Traces of powers of H for seven Pauli strings on three qubits

Each site has a spin ½ with Pauli matrices X, Y, Z, and a string is a product of these. From symmetries and four moments of the spectrum, bound the lowest eigenvalue E₀ of
  (a) H = 3Y₂ + 3X₁Z₂ + 4X₂X₃ − 3Z₂X₃ − 2X₂Z₃ + 3X₁Z₂X₃ − 4Y₁X₂Y₃
  (b) H = −Y₂ + X₁Z₂ + X₂X₃ + Z₂X₃ − 2X₂Z₃ + 2X₁Z₂X₃ + 2Y₁X₂Y₃
  (c) H = −Y₂ − X₁Z₂ − X₂X₃ + Z₂X₃ + X₂Z₃ + X₁Z₂X₃ − Y₁X₂Y₃

Bounds are rounded outwards (lower ones down, upper ones up). Percentages come from the rounded numbers as printed.

(a) Let τ be the trace divided by 8, which picks out the constant term. Then τ(H) = 0 and τ(H²) = 9 + 9 + 16 + 9 + 4 + 9 + 16 = 72. The commuting pairs give
  2(3X₁Z₂)(−3Z₂X₃) = −18X₁X₃
  2(3X₁Z₂)(3X₁Z₂X₃) = 18X₃
  2(3X₁Z₂)(−4Y₁X₂Y₃) = 24Z₁Y₂Y₃
  2(−3Z₂X₃)(−2X₂Z₃) = 12Y₂Y₃
  2(−3Z₂X₃)(3X₁Z₂X₃) = −18X₁
  2(−3Z₂X₃)(−4Y₁X₂Y₃) = −24Y₁Y₂Z₃
  2(−2X₂Z₃)(3X₁Z₂X₃) = −12X₁Y₂Y₃
so H² = 72 − 18X₁X₃ + 18X₃ + 24Z₁Y₂Y₃ + 12Y₂Y₃ − 18X₁ − 24Y₁Y₂Z₃ − 12X₁Y₂Y₃. Pairing equal strings, τ(H³) = 0 and τ(H⁴) = 72² + 18² + 18² + 24² + 12² + 18² + 24² + 12² = 7596.

By Samuelson's inequality, a value taken by a fraction w of a list is within √(variance·(1/w − 1)) of its mean. With w = 1/8, E₀ ≥ −√(72·7) = −6√14 ≥ −22.4500.

The same inequality holds for the spectrum of (H − 2)². For (H − a)², the mean is τ(H²) + a² and the variance is τ(H⁴) − τ(H²)² − 4aτ(H³) + 4a²τ(H²). Here the mean is 72 + 4 = 76 and the variance is 7596 − 5184 + 1152 = 3564. So (E₀ − 2)² ≤ 76 + √(3564·7) = 76 + 18√77, and E₀ ≥ −13.2955.

The best mixed state proportional to (H − b)² has as its energy the lower root of τ(H²)x² − τ(H³)x − τ(H²)². From 72x² − 5184 = 0, E₀ ≤ −6√2 ≤ −8.4852. To do better, take the state (unnormalized, with Z = 1 on ↑):
  6|↑↑↑⟩ + (5 − i)|↑↑↓⟩ + (3 − i)|↑↓↑⟩ − 5|↑↓↓⟩ + (−5 + i)|↓↑↑⟩ − 6|↓↑↓⟩ + 2|↓↓↑⟩ + i|↓↓↓⟩ on sites 1, 2 and 3, with ⟨Y₂⟩ = −19/82, ⟨X₁Z₂⟩ = −33/41, ⟨X₂X₃⟩ = −25/82, ⟨X₂Z₃⟩ = 33/82, ⟨Z₂X₃⟩ = 75/82, ⟨X₁Z₂X₃⟩ = −51/82, ⟨Y₁X₂Y₃⟩ = 53/82
This gives ⟨H⟩ = 3·(−19/82) + 3·(−33/41) + 4·(−25/82) − 3·(75/82) − 2·(33/82) + 3·(−51/82) − 4·(53/82) = −1011/82 ≤ −12.3292.

Hence −13.2955 ≤ E₀ ≤ −12.3292, a gap of 7.8% of the trial energy's depth below the spectrum's mean (at 0). Numerically (uncertified) E₀ ≈ −12.4347, so the lower bound has 89% of the slack.

(b) Here τ(H²) = 1 + 1 + 1 + 1 + 4 + 4 + 4 = 16. The commuting pairs give
  2(X₁Z₂)(Z₂X₃) = 2X₁X₃
  2(X₁Z₂)(2X₁Z₂X₃) = 4X₃
  2(X₁Z₂)(2Y₁X₂Y₃) = −4Z₁Y₂Y₃
  2(Z₂X₃)(−2X₂Z₃) = −4Y₂Y₃
  2(Z₂X₃)(2X₁Z₂X₃) = 4X₁
  2(Z₂X₃)(2Y₁X₂Y₃) = −4Y₁Y₂Z₃
  2(−2X₂Z₃)(2X₁Z₂X₃) = −8X₁Y₂Y₃
so H² = 16 + 2X₁X₃ + 4X₃ − 4Z₁Y₂Y₃ − 4Y₂Y₃ + 4X₁ − 4Y₁Y₂Z₃ − 8X₁Y₂Y₃. Pairing equal strings, τ(H³) = 0 and τ(H⁴) = 16² + 2² + 4² + 4² + 4² + 4² + 4² + 8² = 404.

With w = 1/8, E₀ ≥ −√(16·7) = −4√7 ≥ −10.5831.

The same inequality holds for the spectrum of (H − 1)². Here the mean is 16 + 1 = 17 and the variance is 404 − 256 + 64 = 212. So (E₀ − 1)² ≤ 17 + √(212·7) = 17 + 2√371, and E₀ ≥ −6.4514.

From 16x² − 256 = 0, E₀ ≤ −4. To do better, take the state:
  5|↑↑↑⟩ − 6|↑↑↓⟩ + 7|↑↓↑⟩ + 6|↑↓↓⟩ + |↓↑↑⟩ − 2|↓↑↓⟩ + 7|↓↓↑⟩ + 7|↓↓↓⟩ on sites 1, 2 and 3, with ⟨Y₂⟩ = 0, ⟨X₁Z₂⟩ = −148/249, ⟨X₂X₃⟩ = −38/249, ⟨X₂Z₃⟩ = 184/249, ⟨Z₂X₃⟩ = −82/83, ⟨X₁Z₂X₃⟩ = −214/249, ⟨Y₁X₂Y₃⟩ = −38/83
This gives ⟨H⟩ = −148/249 − 38/249 − 82/83 − 2·(184/249) + 2·(−214/249) + 2·(−38/83) = −1456/249 ≤ −5.8473.

Hence −6.4514 ≤ E₀ ≤ −5.8473, a gap of 10% of the trial energy's depth below the spectrum's mean (at 0). Numerically E₀ ≈ −5.9454, so the lower bound has 84% of the slack.

(c) Here τ(H²) = 1 + 1 + 1 + 1 + 1 + 1 + 1 = 7. The commuting pairs give
  2(−X₁Z₂)(Z₂X₃) = −2X₁X₃
  2(−X₁Z₂)(X₁Z₂X₃) = −2X₃
  2(−X₁Z₂)(−Y₁X₂Y₃) = −2Z₁Y₂Y₃
  2(Z₂X₃)(X₂Z₃) = 2Y₂Y₃
  2(Z₂X₃)(X₁Z₂X₃) = 2X₁
  2(Z₂X₃)(−Y₁X₂Y₃) = 2Y₁Y₂Z₃
  2(X₂Z₃)(X₁Z₂X₃) = 2X₁Y₂Y₃
so H² = 7 − 2X₁X₃ − 2X₃ − 2Z₁Y₂Y₃ + 2Y₂Y₃ + 2X₁ + 2Y₁Y₂Z₃ + 2X₁Y₂Y₃. Pairing equal strings, τ(H³) = 0 and τ(H⁴) = 7² + 2² + 2² + 2² + 2² + 2² + 2² + 2² = 77.

With w = 1/8, E₀ ≥ −√(7·7) = −7.

The same inequality holds for the spectrum of (H − 1)². Here the mean is 7 + 1 = 8 and the variance is 77 − 49 + 28 = 56. So (E₀ − 1)² ≤ 8 + √(56·7) = 8 + 14√2, and E₀ ≥ −4.2725.

From 7x² − 49 = 0, E₀ ≤ −√7 ≤ −2.6457. To do better, take the state:
  (6 + i)|↑↑↑⟩ + (−6 − i)|↑↑↓⟩ + (−1 + i)|↑↓↑⟩ + (1 − i)|↑↓↓⟩ + (6 + i)|↓↑↑⟩ − 7|↓↑↓⟩ − 6|↓↓↑⟩ + (−4 − i)|↓↓↓⟩ on sites 1, 2 and 3, with ⟨Y₂⟩ = ⟨X₂X₃⟩ = 54/217, ⟨X₁Z₂⟩ = 152/217, ⟨X₂Z₃⟩ = −128/217, ⟨Z₂X₃⟩ = −202/217, ⟨X₁Z₂X₃⟩ = −152/217, ⟨Y₁X₂Y₃⟩ = 118/217
This gives ⟨H⟩ = −54/217 − 152/217 − 54/217 − 202/217 − 128/217 − 152/217 − 118/217 = −860/217 ≤ −3.9631.

Hence −4.2725 ≤ E₀ ≤ −3.9631, a gap of 7.8% of the trial energy's depth below the spectrum's mean (at 0). Numerically E₀ ≈ −3.9910, so the lower bound has 91% of the slack.